The Neumann gap of a polyomino of 25 squares

· · · A · · · ·
· · B C D · · ·
E F G · H I J K
L M N O P Q · R
S T U V · · · ·
· W · · · · · ·
X Y · · · · · ·

With ∂ψ/∂n = 0 on the boundary of these 25 unit squares, the continuum −∇² has λ₁ = 0. Bound λ₂. Where does the comparison with a graph lose?

Bounds are rounded outwards (lower ones down, upper ones up). Widths come from the printed bounds.

Let m be the mean of ψ on a square. Over adjacent pairs, Σ(m − m′)² ≤ ∫|∇ψ|², and the variance within the squares is at most ∫|∇ψ|²/π². Adding the variances between and within them gives 1/λ₂ ≤ 1/a + 1/π², where a is the gap of the squares' graph Laplacian.

Dropping DH, EL, FM, IQ, LS, MT and OV leaves a tree. Join every pair of squares by its path. By Cauchy–Schwarz, 25/a is at most the largest total length of the paths through one link.

link | smaller side | sizes | each side's summed distances to it | total length
NO | HIJKOPQR | 8, 17 | 23, 42 | 8×17 + 17×23 + 8×42 = 863
OP | HIJKPQR | 7, 18 | 16, 59 | 7×18 + 18×16 + 7×59 = 827
NU | STUVWXY | 7, 18 | 13, 53 | 7×18 + 18×13 + 7×53 = 731
GN | ABCDEFG | 7, 18 | 12, 54 | 7×18 + 18×12 + 7×54 = 720
HP | HIJKR | 5, 20 | 10, 78 | 5×20 + 20×10 + 5×78 = 690
HI | IJKR | 4, 21 | 6, 98 | 4×21 + 21×6 + 4×98 = 602
TU | STWXY | 5, 20 | 7, 72 | 5×20 + 20×7 + 5×72 = 600
BG | ABCD | 4, 21 | 5, 75 | 4×21 + 21×5 + 4×75 = 489
IJ | JKR | 3, 22 | 3, 119 | 3×22 + 22×3 + 3×119 = 489
TW | WXY | 3, 22 | 3, 93 | 3×22 + 22×3 + 3×93 = 411
BC | ACD | 3, 22 | 2, 96 | 3×22 + 22×2 + 3×96 = 398
JK | KR | 2, 23 | 1, 141 | 2×23 + 23×1 + 2×141 = 351
WY | XY | 2, 23 | 1, 115 | 2×23 + 23×1 + 2×115 = 299
FG | EF | 2, 23 | 1, 81 | 2×23 + 23×1 + 2×81 = 231
MN | LM | 2, 23 | 1, 70 | 2×23 + 23×1 + 2×70 = 209
KR | R | 1, 24 | 0, 164 | 24 + 164 = 188
XY | X | 1, 24 | 0, 138 | 24 + 138 = 162
AC | A | 1, 24 | 0, 119 | 24 + 119 = 143
CD | D | 1, 24 | 0, 119 | 24 + 119 = 143
EF | E | 1, 24 | 0, 104 | 24 + 104 = 128
ST | S | 1, 24 | 0, 98 | 24 + 98 = 122
LM | L | 1, 24 | 0, 93 | 24 + 93 = 117
PQ | Q | 1, 24 | 0, 92 | 24 + 92 = 116
UV | V | 1, 24 | 0, 83 | 24 + 83 = 107

So a ≥ 25/863 and λ₂ ≥ 0.0288. The full Laplacian has the diagonal (1, 2, 3, 2, 2, 3, 3, 3, 3, 2, 2, 3, 4, 4, 3, 3, 2, 1, 2, 4, 3, 2, 2, 1, 2). With 0.0888 taken off it, the pivots are 0.911, 1.91, 1.29, 1.14, 1.91, 2.39, 1.61, 1.95, 2.40, 1.49, 1.24, 2.24, 2.65, 2.56, 2.52, 1.77, 0.314, −0.227, 1.32, 2.27, 1.85, 1.12, 1.23, 0.911, 0.00073. Only R's is negative, so a > 0.0888 and λ₂ ≥ 0.0880. From above, try a bilinear ψ with these corner values:

  ·   ·   ·   3   3   ·   ·   ·   ·
  ·   ·  −1   2   4   6   ·   ·   ·
 −8  −7  −3   0   5   8  15  20  23
 −8  −7  −5  −3   4   8  13  21  23
 −9  −9  −7  −3   1   8  10  24  24
−10 −11  −9  −4  −2   ·   ·   ·   ·
−17 −15 −14   ·   ·   ·   ·   ·   ·
−17 −16 −16   ·   ·   ·   ·   ·   ·

Summed from A to Y, ∫|∇ψ|² = (10 + 78 + 84 + 52 + 6 + 64 + 76 + 76 + 226 + 264 + 40 + 16 + 48 + 64 + 204 + 204 + 96 + 34 + 16 + 48 + 136 + 82 + 136 + 16 + 16)/6 = 1046/3, ∫ψ² = (328 + 48 + 312 + 1216 + 2028 + 1120 + 310 + 1444 + 4468 + 10842 + 17050 + 2458 + 1788 + 760 + 102 + 1092 + 3468 + 19060 + 3430 + 2940 + 1258 + 184 + 5470 + 9514 + 8380)/36 = 49535/18 and ∫ψ = −3/4. Without its mean, ψ gives λ₂ ≤ 0.127. On triangles of diameter h, Crouzeix–Raviart elements with Liu's correction, and conforming linear ones, give these lower and upper bounds:

h | edges | lower | upper | width/upper | time
1 | 169 | 0.099 | 0.127 | 22% | 10 ms
1/2 | 638 | 0.106 | 0.118 | 10% | 30 ms
1/4 | 2476 | 0.1091 | 0.1135 | 3.9% | 50 ms
1/8 | 9752 | 0.1104 | 0.1122 | 1.6% | 0.5 s (also bounding λ₃ to λ₆)

Test each step on an accurate normalized trial state, of energy 0.1112 (uncertified). Its Σ(m − m′)² is 0.09064, which is 82% of that energy. Its means carry 99.2% of the norm, and their Rayleigh quotient on the graph is 0.0914, against a ≈ 0.0889. The largest jumps in m are 0.11 at IJ, 0.11 at OP, 0.084 at HI and 0.081 at JK.